Is there a gap in a qubit chain with the moves 0010 ↔ 1000 and 0111 ↔ 1101 ↔ 1110?

Each site of an infinite chain has the states |0⟩, |1⟩, and H = Σhᵢ, where hᵢ acts on 4 consecutive sites as P₁ + P₂ + P₃, with orthogonal projectors on
P₁: |0010⟩ − |1000⟩
P₂: |0111⟩ − |1101⟩ − |1110⟩
P₃: the span of |0011⟩, |0101⟩, |1001⟩
Bound Δ, the infimum of the positive spectrum over all finite defects and domain walls between zero-energy states.

Lower bounds on the levels εₘ are rounded down.

The moves conserve the count N(1). Up to period 3, the repeating patterns on which no term acts are 0 and 1.

On 5 sites, h₁+h₂ splits the strings on which it acts into connected classes:
00010 01000 (and 1 more with this spectrum): [[1,−1], [−1,1]]/2, eigenvalues 0, 1
00011 (and 6 more with this spectrum): 1
00101 10001 (and 1 more with this spectrum): [[3,−1], [−1,1]]/2, characteristic polynomial 2x² − 4x + 1, eigenvalues (2 − √2)/2, (2 + √2)/2
00111 01101 01110 11010 11100: [[4,−1,−1,0,0], [−1,1,1,0,0], [−1,1,2,−1,−1], [0,0,−1,1,1], [0,0,−1,1,1]]/3, eigenvalues 0 (×2), 1/3, 1, 5/3
01111 10111 11011 11101 11110: [[1,0,−1,−1,0], [0,1,0,−1,−1], [−1,0,1,1,0], [−1,−1,1,2,1], [0,−1,0,1,1]]/3, eigenvalues 0 (×3), 2/3, 4/3
10011: 2

On 7 sites, h₁+h₂+h₃+h₄ has these lowest classes:
0000101 0010001 1000001 (and 1 more with this spectrum): [[3,−1,0], [−1,2,−1], [0,−1,1]]/2, characteristic polynomial (x − 1)(4x² − 8x + 1), eigenvalues (2 − √3)/2, 1, (2 + √3)/2
the 13 strings connected to 0000111: eigenvalues 0.122, 0.211, 0.456, 0.856, …
0001001 0100001 (and 2 more with this spectrum): [[3,−1], [−1,1]]/2, characteristic polynomial 2x² − 4x + 1, eigenvalues (2 − √2)/2, (2 + √2)/2
the 26 strings connected to 0001111: eigenvalues 0, 0.0422, 0.104, 0.216, 0.466, …
0010010 0011000 1000010 1001000 1100000: [[4,−1,−1,0,0], [−1,3,0,0,0], [−1,0,2,−1,0], [0,0,−1,4,−1], [0,0,0,−1,1]]/2, characteristic polynomial 16x⁵ − 112x⁴ + 284x³ − 316x² + 149x − 23, eigenvalues 0.298, 0.669, 1.29, 2.22, …
the 21 strings connected to 0011111: eigenvalues 0.0131, 0.0206, 0.0497, 0.117, …
0111111 1011111 1101111 1110111 1111011 1111101 1111110: [[1,0,−1,−1,0,0,0], [0,1,0,−1,−1,0,0], [−1,0,2,1,−1,−1,0], [−1,−1,1,3,1,−1,−1], [0,−1,−1,1,2,1,0], [0,0,−1,−1,1,2,1], [0,0,0,−1,0,1,1]]/3, characteristic polynomial x³(3x − 2)(3x − 4)(9x² − 18x + 4), eigenvalues 0 (×3), (3 − √5)/3, 2/3, 4/3, (3 + √5)/3

Lower bounds. Let εₘ be the least nonzero level of m consecutive terms with open ends. Terms more than 3 apart commute, so their products are ≥ 0, and ‖h‖ ≤ 1. Squaring the block and adding its translates, as Knabe did, then gives Δ ≥ (mεₘ − 3²)/(m − 3), which no length below makes positive. A semidefinite program also looks for a γ for which H² − γH splits into positive m-term pieces and positive distant products, so Δ ≥ γ.
m | largest matrix | εₘ ≥ | in the class of | unknowns in the program | γ | seconds
4 | 26 | 0.0131 | 0011111 | 141 | fails (≈ −1.0) | 0.1
5 | 54 | 0.0158 | 00111111 | – | not run | 0.06
6 | 115 | 0.0172 | 001111111 | – | not run | 0.07
7 | 222 | 0.0180 | 0011111111 | – | not run | 0.1

Upper bounds. H maps a finite defect in such patterns only to other shapes and positions of it, and any positive level among these is at least Δ (z is the Bloch phase per step, tried at ±1). A search of hundreds of defects for low levels gave these examples:
- …111 0 111… only hops, in steps of 1. On it 3H = 3 + z + z⁻¹ − z² − z⁻² − z³ − z⁻³. At z = 1 this is 1/3.
- …000 1 000… only hops, in steps of 2. On it 2H = 2 − z − z⁻¹. Its rank is 0 at z = 1 but 1 at z = −1. So a band rises continuously from zero, as about 2.0 times the squared change in wave number.

Hence Δ = 0, and no block of any length could give a positive bound.